First stop band for sound in a laminate of three layers

Longitudinal waves cross an infinite laminate of period 1, obeying −(p u′)′ = λ w u with λ = (2πν)². Its layers have thicknesses d = 0.2, 0.2 and 0.6, moduli p = 4, 5 and 1, and densities w = 5, 3 and 2. Bound the frequencies ν₁ and ν₂ at the edges of the first gap.

Bounds are rounded outwards (lower ones down, upper ones up). Percentages come from the printed numbers, and those after “at least” are rounded down.

The edges are the two lowest antiperiodic eigenvalues λⱼ = 1/xⱼ, and by Hadamard's theorem the period's transfer matrix has (2 + tr T)/4 = Π(1 − λxⱼ). A layer with r = d/p, m = wd and φ² = λrm multiplies (u, pu′) by [[cos φ, r sin φ/φ], [−λm sin φ/φ, cos φ]]. The running product T is a power series with exact rational coefficients, shown here cut short and rounded:

through layer | r | m | T₁₁ | T₁₂ | T₂₁ | T₂₂
1 | 0.05 | 1 | 1 − 0.025λ + 0.00010417λ² | 0.05 − 0.00041667λ | −λ + 0.0083333λ² | 1 − 0.025λ + 0.00010417λ²
2 | 0.04 | 0.6 | 1 − 0.077λ + 0.0009215λ² | 0.09 − 0.0021767λ | −1.6λ + 0.037733λ² | 1 − 0.067λ + 0.00079817λ²
3 | 0.6 | 1.2 | 1 − 1.397λ + 0.18808λ² | 0.69 − 0.14678λ | −2.8λ + 0.85013λ² | 1 − 0.535λ + 0.062090λ²

The full, unrounded product has
(2 + tr T)/4 ≈ 1 − 0.483 λ + 0.062542917 λ² − 0.0031498354 λ³ + 8.4650729×10⁻⁵ λ⁴ − 1.4151131×10⁻⁶ λ⁵ + …

The xⱼ are the Green's operator's eigenvalues, all positive, and Newton's identities give its traces sₙ = Σ xⱼⁿ:
s₁ = Σr Σm/4 = 0.69×2.8/4 = 0.483
s₂ ≈ 0.483 s₁ − 0.062542917 × 2 ≈ 0.10820317
s₃ ≈ 0.483 s₂ − 0.062542917 s₁ + 0.0031498354 × 3 ≈ 0.031503408
s₄ ≈ 0.483 s₃ − 0.062542917 s₂ + 0.0031498354 s₁ − 8.4650729×10⁻⁵ × 4 ≈ 0.0096315718
s₅ ≈ 0.483 s₄ − 0.062542917 s₃ + 0.0031498354 s₂ − 8.4650729×10⁻⁵ s₁ + 1.4151131×10⁻⁶ × 5 ≈ 0.0029887456

Since x₁ ≤ s₁, ν₁ ≥ 0.229 (Lyapunov, Krein). The ratio sₙ/sₙ₋₁ bounds x₁ from below, being a weighted mean of the xⱼ. Likewise the roots of (s₃ − xs₂)(s₅ − xs₄) = (s₄ − xs₃)² are Ritz values, and bound x₁ and x₂ from below. From these s₂ to s₅, x² − 0.4016832x + 0.02793650 ≈ 0, so x₁ ≥ 0.31220 and x₂ ≥ 0.0894. Each leaves less of s₅ for the other: x₁⁵ + x₂⁵ ≤ s₅, with x₂ ≤ x₁, gives x₁ ≤ 0.31256 and x₂ ≤ 0.118. The exact traces confirm all four. Without rounding, in terms of ν = 1/(2π√x), and ending at other traces, against a true gap of about 0.2200 (uncertified, from the roots of 2 + tr T):

last trace | ν₁ | ν₂ | share of the gap proved
1 | ≥ 0.229 | ≥ 0.323 | none
2 | [0.277, 0.337] | ≥ 0.330 | none
3 | [0.283, 0.295] | ≥ 0.365 | 31.8%
4 | [0.2843, 0.2866] | [0.404, 0.743] | 53.4%
5 | [0.28467, 0.28485] | [0.463, 0.533] | 81.0%
6 | [0.2847142, 0.2847233] | [0.494, 0.509] | 95.1%
7 | [0.2847164, 0.2847170] | [0.5028, 0.5054] | 99.1%
8 | [0.2847165, 0.2847167] | [0.50440, 0.50484] | 99.9%
9 | [0.2847165, 0.2847166] | [0.504663, 0.504738] | 99.98%

Nine traces take 29 ms and forbid 0.2847166 < ν < 0.504663, a band 56% as wide as its central frequency. By their upper bounds, the two edges supply at least 64% and 20% of s₁, and 96% and 3.1% of s₃. The travel time is Σ√(rm) ≈ 0.224 + 0.155 + 0.849, so Bragg's condition gives ν ≈ 0.407, inside the gap.